Bounds on the lowest ²A₁g and ⁴Eu levels of LiH₄⁴⁺ (centred square, R = 2.5 bohr)

Three electrons move in the continuum around fixed nuclei: H(1), H(2), H(3) and H(4) go round a square, at a distance R from Li at its centre, where R = 2.5. In atomic units Ĥ = h₁ + h₂ + h₃ + 1/r₁₂ + 1/r₁₃ + 1/r₂₃, with h = −∇²/2 − 3/r_Li − 1/r_H(1) − 1/r_H(2) − 1/r_H(3) − 1/r_H(4). Energies omit the nuclear repulsion, 4·3/2.5 + 4·1/3.536 + 2·1/5 ≈ 6.331. The point group is D4h, with Li at (0, 0, 0) and H(1) at (2.50, 0, 0) and the others placed by symmetry. In each of the sectors ²A₁g (totally symmetric) and ⁴Eu (transforming like x), the levels are E₀ ≤ E₁ ≤ …, with each multiplet counted once. Enclose E₀.

Bounds are rounded outwards (lower ones and ρ down, upper ones up). Percentage gaps come from the printed numbers.

The simplest bound unites the centres. With the hydrogen-like g_A = −∇²/2 − 7/r_A, h = (3/7)g_Li + (1/7)g_H(1) + (1/7)g_H(2) + (1/7)g_H(3) + (1/7)g_H(4), so dropping the repulsion and filling each g's shells gives at least −55.125 for doublets (1s² 2s) and −36.75 for quartets (1s 2s 2p). The states of h below −1.11 are counted by the eigenvalues above 1 of its Birman–Schwinger kernel. Expanding that in 1925 Sturmians, with a bound on the rest, shows that eigenvalue number 30 is at most 0.98, so there are only 29: 6×a₁g + 5×eu + 3×a₂u + 2×b₁g + 2×b₂g + 2×eg + b₂u + b₁u. Gaussian orbitals |i⟩ approximate those, and a₂u + 2×a₁g + 2×eu + b₁g more allow for correlation. Bounds on their residuals prove h ≥ Σ eᵢ|i⟩⟨i| − 1.11(1 − P), where P projects on all 37. These are the main ones used below, with their radius about the centre of charge, their mean inverse distance from each kind of centre (which shows where they sit) and their e:

orbital | √⟨r²⟩ | ⟨1/r_Li⟩ | ⟨1/r_H(1)⟩ | e
1a₁g | 0.578 | 3.00 | 0.40 | −6.102
1eu | 1.83 | 0.72 | 0.44 | −2.816
2a₁g | 2.07 | 0.75 | 0.45 | −2.770
1a₂u | 1.62 | 0.82 | 0.37 | −2.585
1b₁g | 2.5 | 0.44 | 0.53 | −2.322
2eu | 2.7 | 0.58 | 0.47 | −1.953
3a₁g | 2.5 | 0.59 | 0.42 | −1.931
1b₂g | 2.6 | 0.46 | 0.38 | −1.903
4a₁g | 3.2 | 0.48 | 0.31 | −1.606
5a₁g | 4.0 | 0.32 | 0.34 | −1.190

Without repulsion a configuration has its bare energy, the sum of its e. Bazley's projection restores part of the repulsion: by Cauchy–Schwarz, 1/r₁₂ is at least the operator that is (Q r₁₂ Q)⁻¹ on a set Q of orbital pairs and 0 elsewhere. One use of it is to split Ĥ into pairs, as half the sum of hᵢ + hⱼ + 2/rᵢⱼ. Each term is then above −7.868 (³A₁g) as a triplet and −9.233 (¹A₁g) as a singlet. That gives (3/4)(−7.868 − 9.233) ≥ −12.826 for doublets, which have on average 3/2 pairs of each kind, and (3/2)(−7.868) ≥ −11.802 for quartets, whose three pairs are all triplets. With the three projected repulsions kept together, a state with an electron outside P is only known to lie above the other two electrons' bound plus that electron's −1.11. That is a ceiling on the bounds, at −10.629 − 1.11 = −11.739 for doublets and −8.343 − 1.11 = −9.453 for quartets. With all pairs in Q, the sectors with the lowest bounds are:

sector | lowest configuration | bare | configurations | E₀ ≥
²A₁g | (1a₁g)² 2a₁g | −6.102 − 6.102 − 2.770 = −14.974 | 1313 | −12.374
²Eu | (1a₁g)² 1eu | −6.102 − 6.102 − 2.816 = −15.020 | 2314 | −12.346
²B₁g | (1a₁g)² 1b₁g | −6.102 − 6.102 − 2.322 = −14.526 | 1191 | −12.132
²A₂u | (1a₁g)² 1a₂u | −6.102 − 6.102 − 2.585 = −14.789 | 1098 | −11.984
²B₂g | (1a₁g)² 1b₂g | −6.102 − 6.102 − 1.903 = −14.107 | 1111 | ceiling
⁴Eu | 1a₁g 1eu 2a₁g | −6.102 − 2.816 − 2.770 = −11.688 | 1031 | −10.260
⁴A₂g | 1a₁g (1eu)² | −6.102 − 2.816 − 2.816 = −11.734 | 518 | −10.180
⁴B₁g | 1a₁g 2a₁g 1b₁g | −6.102 − 2.770 − 2.322 = −11.194 | 528 | −9.934
⁴A₂u | 1a₁g 2a₁g 1a₂u | −6.102 − 2.770 − 2.585 = −11.457 | 486 | −9.906
⁴Eg | 1a₁g 1eu 1a₂u | −6.102 − 2.816 − 2.585 = −11.503 | 916 | −9.856

The next bare energies in ²A₁g are (1a₁g)² 3a₁g at −14.135, (1a₁g)² 4a₁g at −13.810 and (1a₁g)² 5a₁g at −13.394. The next bare energies in ⁴Eu are 1a₁g 1eu 1b₁g at −11.240, 1a₁g 1eu 3a₁g at −10.849 and 1a₁g 2a₁g 2eu at −10.825. With Q limited to pairs of the lowest orbitals (36 s in all), the ceiling and the first two levels' bounds are:

orbitals | ²A₁g ceiling | E₀ ≥ | E₁ ≥ | ⁴Eu ceiling | E₀ ≥ | E₁ ≥
3 | −11.941 | −13.602 | −12.763 | −9.983 | −11.140 | −10.827
4 | −11.908 | −12.730 | −12.567 | −9.798 | −10.688 | −10.476
5 | −11.906 | −12.728 | −12.564 | −9.535 | −10.688 | −10.379
8 | −11.901 | −12.723 | −12.556 | −9.488 | −10.302 | −10.277
12 | −11.885 | −12.547 | −12.382 | −9.481 | −10.298 | −9.958
17 | −11.874 | −12.528 | −11.955 | −9.470 | −10.286 | −9.952
29 | −11.868 | −12.520 | ceiling | −9.468 | −10.282 | −9.940
33 | −11.815 | −12.459 | ceiling | −9.461 | −10.274 | −9.938
37 | −11.739 | −12.374 | ceiling | −9.453 | −10.260 | −9.928

For a normalized ψ of K symmetrized correlated Gaussians, λ = ⟨Ĥ⟩ is an upper bound and r = (Ĥ − λ)ψ is the residual. If λ < ρ ≤ E₁, then (Ĥ − E₀)(Ĥ − ρ) ≥ 0, which gives Temple's E₀ ≥ λ − ‖r‖²/(ρ − λ). Even with half its kinetic energy, h is certified to stay above −12.8. So with T the electrons' kinetic energy and any s > 0, Ĥ + c ≥ (T + s)/2 for c = 38.4 + s/2. Dividing the product by Ĥ + c discounts the residual's short wavelengths, and gives the weighted bound E₀ ≥ λ − μ(ρ + c)/(ρ − λ) for a certified μ ≥ 2⟨r|(T + s)⁻¹|r⟩. Both norms are rounded up far enough to cover the rounding of λ.

²A₁g has ρ = −11.739, s = 10 and c = 43.4:

K | λ | ‖r‖² | μ | Temple's bound | weighted bound | seconds
1 | −11.383 | 42.0 | 1.19 | no bound | no bound | 0.3
2 | −11.964 | 37.0 | 0.383 | −176.5 | −65.859 | 0.5
4 | −12.109 | 26.1 | 0.160 | −82.7 | −25.801 | 1.2
8 | −12.174 | 13.5 | 0.0490 | −43.3 | −15.741 | 3.0
16 | −12.200 | 12.8 | 0.0204 | −40.0 | −13.602 | 9.1
32 | −12.208 | 5.96 | 0.00476 | −25.0 | −12.530 | 33
64 | −12.2107 | 2.64 | 0.000936 | −17.81 | −12.2736 | 120

In the last row ρ − λ = 0.4717, so the weighted bound subtracts 0.000936·31.661/0.4717 ≤ 0.0629.

⁴Eu has ρ = −9.928, s = 10 and c = 43.4:

K | λ | ‖r‖² | μ | Temple's bound | weighted bound | seconds
2 | −9.969 | 25.1 | 0.306 | −622.2 | −259.785 | 0.2
4 | −10.114 | 17.7 | 0.107 | −105.3 | −29.370 | 0.4
8 | −10.177 | 11.9 | 0.0664 | −58.0 | −19.103 | 1.2
16 | −10.221 | 8.90 | 0.0271 | −40.6 | −13.317 | 4.7
32 | −10.236 | 6.11 | 0.00924 | −30.1 | −11.241 | 14
64 | −10.241 | 3.33 | 0.00283 | −20.9 | −10.544 | 53
128 | −10.2422 | 1.61 | 0.000652 | −15.37 | −10.3117 | 220

In the last row ρ − λ = 0.3142, so the weighted bound subtracts 0.000652·33.472/0.3142 ≤ 0.0695.

Here are the lower bounds together. In brackets is each one's gap to the best upper bound, relative to the ionization energy (the ion's ground energy, from a separate trial function, less this level's upper bound: −10.481 + 12.210 = 1.729 for ²A₁g) and the mean electron repulsion (1.294 for ⁴Eu).

method | ²A₁g | ⁴Eu
united centres | −55.125 (2482%) | −36.75 (2049%)
bare | −14.974 (160%) | −11.688 (112%)
pairs | −12.826 (36%) | −11.802 (121%)
Bazley, 37 orbitals | −12.374 (9.4%) | −10.260 (1.4%)
Temple | −17.81 (324%) | −15.37 (396%)
weighted | −12.2736 (3.6%) | −10.3117 (5.4%)
E₀ ∈ | [−12.2736, −12.2107] | [−10.260, −10.2422]

⁴Eu − ²A₁g is in [1.9507, 2.0314], and the first row whose bound on ⁴Eu proves that order is "bare". Adding at least 6.331 for the centres puts ²A₁g above −5.943, at least 1.779 above separated ground-state Li⁺ + H + H⁺ + H⁺ + H⁺ (at most −(3 − 5/16)² − 1/2 ≤ −7.722, by a screened 1s² trial function). Adding at least 6.331 for the centres puts ⁴Eu above −3.929, at least 1.571 above separated ground-state Li²⁺ + H + H + H⁺ + H⁺ (−9/2 − 1/2 − 1/2 = −5.5). With only ²Eu ≥ −12.346 from Bazley's projection, this does not prove ²A₁g to be the lowest doublet. The lowest quartet is ⁴Eu, as the same methods give ⁴A₂g ≥ −10.180, ⁴B₁g ≥ −9.934, ⁴A₂u ≥ −9.906 and at least −9.856 in every other sector. The last trial functions have these means, which are not bounds (Σ runs over the electrons or their pairs, and equivalent centres are averaged):

state | kinetic energy | r₁₂ | Σ1/rᵢⱼ | Σ1/r_Li | Σ1/r_H(1)
²A₁g | 8.045 | 1.98 | 2.477 | 5.896 | 1.261
⁴Eu | 6.101 | 2.80 | 1.294 | 4.113 | 1.324